Ground-state bootstrap of a double well coupled to three harmonic modes

On the whole of ℝ⁴, with ħ = 1, H = ½(p_x² + p_y² + p_z² + p_w²) + V and
  V = (x² − 1)² + 0.5(y − x)² + 0.5z² + 0.5x²z² + 0.25w² + 0.5x²w².
Bound the ground energy E₀ on both sides.

Bounds, including derived ones, are rounded outwards (lower ones down, upper ones up). Widths and growth factors come from the printed numbers, and keep two significant digits.

Expanded, V = x⁴ + 0.5x²z² + 0.5x²w² − 1.5x² − xy + 0.5y² + 0.5z² + 0.25w² + 1. The ground state is invariant under w → −w, z → −z and (x, y) → (−x, −y). The partial derivatives of V are
  V_x = 4x³ + xz² + xw² − 3x − y
  V_y = −x + y
  V_z = x²z + z
  V_w = x²w + 0.5w
Stationarity, ⟨[H, O]⟩ = 0, gives
  O = xp_x: ⟨p_x²⟩ = 4⟨x⁴⟩ + ⟨x²z²⟩ + ⟨x²w²⟩ − 3⟨x²⟩ − ⟨xy⟩
  O = yp_y: ⟨p_y²⟩ = −⟨xy⟩ + ⟨y²⟩
  O = zp_z: ⟨p_z²⟩ = ⟨x²z²⟩ + ⟨z²⟩
  O = wp_w: ⟨p_w²⟩ = ⟨x²w²⟩ + 0.5⟨w²⟩
  O = xp_y − yp_x: −4⟨x³y⟩ − ⟨xyz²⟩ − ⟨xyw²⟩ − ⟨x²⟩ + 4⟨xy⟩ + ⟨y²⟩ = 0
So E₀ = ⟨ε⟩, with ε = 3x⁴ + 1.5x²z² + 1.5x²w² − 3x² − 2xy + y² + z² + 0.5w² + 1.

Every state has ⟨O†O⟩ ≥ 0, and the ground state also has ⟨O†[H, O]⟩ ≥ 0, as O cannot lower its energy. For O = ∂_x + W, with a polynomial W, these are ⟨P⟩ ≥ 0 and ⟨N⟩ ≥ 0, where
  P = xV_x + W² − W_x, N = ½V_xx − 2WV_x + 0.5|∇W|², and likewise in the other variables.

From below:
  O = ∂_x + 0.88x − 0.57y: P₁ = 4x⁴ + x²z² + x²w² − 2.2256x² − 2.0032xy + 0.3249y² − 0.88
  O = ∂_y − 0.57x + 0.8y: P₂ = 0.3249x² − 1.912xy + 1.64y² − 0.8
  O = ∂_z + 0.98z: P₃ = x²z² + 1.9604z² − 0.98
  O = ∂_w + 0.69w: P₄ = x²w² + 0.9761w² − 0.69
  ε − 0.5P₁ − 0.5P₂ − 0.5P₃ − 0.5P₄ = x⁴ + 0.5x²z² + 0.5x²w² − 2.04965x² − 0.0424xy + 0.01755y² + 0.0198z² + 0.01195w² + 2.675
This equals 1.56 + 0.0198z² + 0.5x²z² + 0.01195w² + 0.5x²w² + Σ vᵀGv, where the positive pivots of G's Gaussian elimination show that it is a sum of squares:
  v = (x², 1), G = [1, −1.039825; −1.039825, 1.115], pivots ≈ 1.0, 0.034
  v = (y, x), G = [0.01755, −0.0212; −0.0212, 0.03], pivots ≈ 0.018, 0.0044
Hence E₀ ≥ 1.56.

Give weight 1 to x, z and w and weight 2 to y and each momentum. Both conditions, for all O up to a total weight, and stationarity, for products of two such O, form a semidefinite program in the moments. Its least and greatest ⟨H⟩ bound E₀, and its duals are checked exactly. The width between the bounds is relative to the zero-point energy, E₀ − min V ≈ 2.60.

constraints | free moments | lower | upper | width | seconds
⟨V⟩ with position moments only | 11 | 0 | none | — | 0.1
weight 2, without ⟨O†[H, O]⟩ ≥ 0 | 11 | 1.63 | none | — | 0.2
weight 2 (15 operators) | 11 | 1.63 | 3.09 | 0.56 | 0.4
weight 3 (40 operators) | 39 | 2.572 | 2.77 | 0.076 | 0.7
weight 4 (100 operators) | 90 | 2.59533 | 2.59653 | 4.6×10⁻⁴ | 4
weight 5 (216 operators) | 220 | 2.5955760 | 2.5955920 | 6.2×10⁻⁶ | 69

Trial states give E₀ ≤ 2.71 (Hartree product) and E₀ ≤ 2.5955826 (20 oscillator states a variable). The bootstrap's upper bound passes the first at weight 4.

With constraints left out at weight 4, each bound's distance from the opposite end of the best interval, [2.5955760, 2.5955826], grows by the factor in brackets:

restriction | lower | upper
momenta appear in no product | 2.560 (×140) | 2.92 (×340)
no O above weight 2 mixes variables | 2.565 (×120) | 2.76 (×170)
no O above weight 2 mixes three variables | 2.59531 (×1.1) | 2.5967 (×1.2)
⟨O†O⟩ only without momenta | 2.31 (×1100) | 2.661 (×69)
no O of weight 4 acts on w | 2.5930 (×10) | 2.608 (×13)

The same constraints bound other means. The further columns are uncertified.

mean of | certified at weight 4 | a loose optimum at weight 2, without ⟨O†[H, O]⟩ ≥ 0 | Hartree product state
x² | [0.4530, 0.4555] | 1.04 | 0.39
y² | [0.6788, 0.6812] | 1.15 | 0.50
z² | [0.42120, 0.42168] | 0.50 | 0.42
w² | [0.5281, 0.5293] | 0.71 | 0.53
xy | [0.2318, 0.2343] | 0.75 | 0 within 10⁻⁴
z²w² | [0.22501, 0.22585] | not fixed | 0.23
y²w² | [0.34827, 0.34907] | not fixed | 0.27
x⁴ | [0.4905, 0.4931] | 1.08 | 0.37
p_x² | [0.7590, 0.7621] | 0.45 | 0.70

The covariance of x and y is in [0.2318, 0.2343], so they are correlated. O = 0.79x + y − 0.09x³ − 0.03xz² − 0.04xw² has zero mean, ⟨O[H, O]⟩ ≤ 0.7125 and ⟨O²⟩ ≥ 1.189, so E₁ − E₀ ≤ 0.600 (diagonalization gives 0.594). The harmonic approximation min V + ½Σω, with min V ≈ 0 and ω ≈ 0.94, 1.22, 1.41, 3.02, gives 3.295, which is provably too high.